The order of the levels of a one-electron model of Tl

In the continuum in three dimensions, H = −½∇² + V(r) in atomic units, with V(r) = −(1 + 80/(1 + 4.3(e^(1.4r) − 1)))/r. The parameters are round model values. A level's label starts with its number of radial nodes plus ℓ + 1. In what order do the bound levels come, as 81 spin-½ particles fill them, and how short a proof does each step have?

Bounds are rounded outwards (lower ones down, upper ones up), and each staircase's heights away from the curve that it bounds, sometimes with an extra margin. Gaps between levels come from the printed numbers.

At a fixed energy ε, w = √r times the radial function obeys w″ = Qw in the variable ln r, with Q = (ℓ + ½)² + 2r²(V − ε). By Sturm's theorem its zeros count the sector's levels below ε, and raising Q can only remove zeros. So a staircase above Q can prove that one level is below ε, and a staircase below Q that the next is above. The table lists consecutive levels from a validated integration, leaving out the deepest, with the running number of states. It then gives the gap to the next level, between the middles of their intervals and relative to the lower one's binding energy, a separating ε, and the fewest steps found for the two staircases, with at most 60 each and round radii.

level | E between | states | gap | ε | steps
4d | −14.23 and −14.22 | 46 | 65% | −8 | 12 + 6
4f | −4.976 and −4.975 | 60 | 17% | – | none found
5s | −4.106 and −4.105 | 62 | 30% | – | none found
5p | −2.870 and −2.869 | 68 | 70% | −1.5 | 24 + 25
5d | −0.8586 and −0.8585 | 78 | 59% | −0.6 | 55 + 49
6s | −0.3522 and −0.3521 | 80 | 53% | – | none found
6p | −0.1672 and −0.1671 | 86 | 46% | – | none found
7s | −0.09076 and −0.09075 | 88 | 31% | – | none found
7p | −0.06236 and −0.06235 | 94 | 9.7% | – | none found
6d | −0.05634 and −0.05633 | 104 | – | – | –
In this model the 81 particles leave five places free in 6p.

One of these pairs of staircases is written out below. On a step of height ±k², let a be k times its length in ln r. Then y = w′/w becomes k(y + k tanh a)/(k + y tanh a) for +k², and k(y − k tan a)/(k + y tan a) for −k². A finite first step starts w at y = k, and the last step adds a zero if it's entered with y < −k. A wall is an infinitely high step, which starts w at zero or ends the count. Each row gives the radius where a step ends, its height (proved in interval arithmetic), a, the new y and the zeros so far. The proof itself uses unrounded a and y.

For 4d < −8, Q = 6.25 − 2r + 16r² − 1600r/(43e^(1.4r) − 33), and a staircase above Q must give at least two zeros:
r | height | a | y | zeros
0.037 | 6.26 | – | 2.502 | 0
0.059 | 1.38 | 0.5482 | 1.497 | 0
0.077 | −0.7 | 0.2228 | 0.9303 | 0
0.098 | −2.08 | 0.3478 | 0.3302 | 0
0.125 | −3.39 | 0.4480 | −0.5107 | 0
0.18 | −4.72 | 0.7922 | −3.562 | 0
0.45 | −6.49 | 2.334 | −0.3658 | 1
0.54 | −4.91 | 0.4040 | −1.413 | 1
0.65 | −2.37 | 0.2854 | −2.552 | 1
0.8 | 1.94 | 0.2892 | −4.458 | 1
1.15 | 15.01 | 1.406 | 50.45 | 2
∞ | wall | – | – | 2

For 4f > −8, Q = 12.25 − 2r + 16r² − 1600r/(43e^(1.4r) − 33), and a staircase below Q must give no zeros:
r | height | a | y | zeros
0.105 | 2.22 | – | 1.490 | 0
0.15 | 0.33 | 0.2049 | 1.054 | 0
0.195 | −0.81 | 0.2361 | 0.6532 | 0
0.49 | −1.71 | 1.205 | −1.198 | 0
0.69 | 0.14 | 0.1281 | −1.943 | 0
∞ | 4.68 | – | k ≈ 2.163 | 0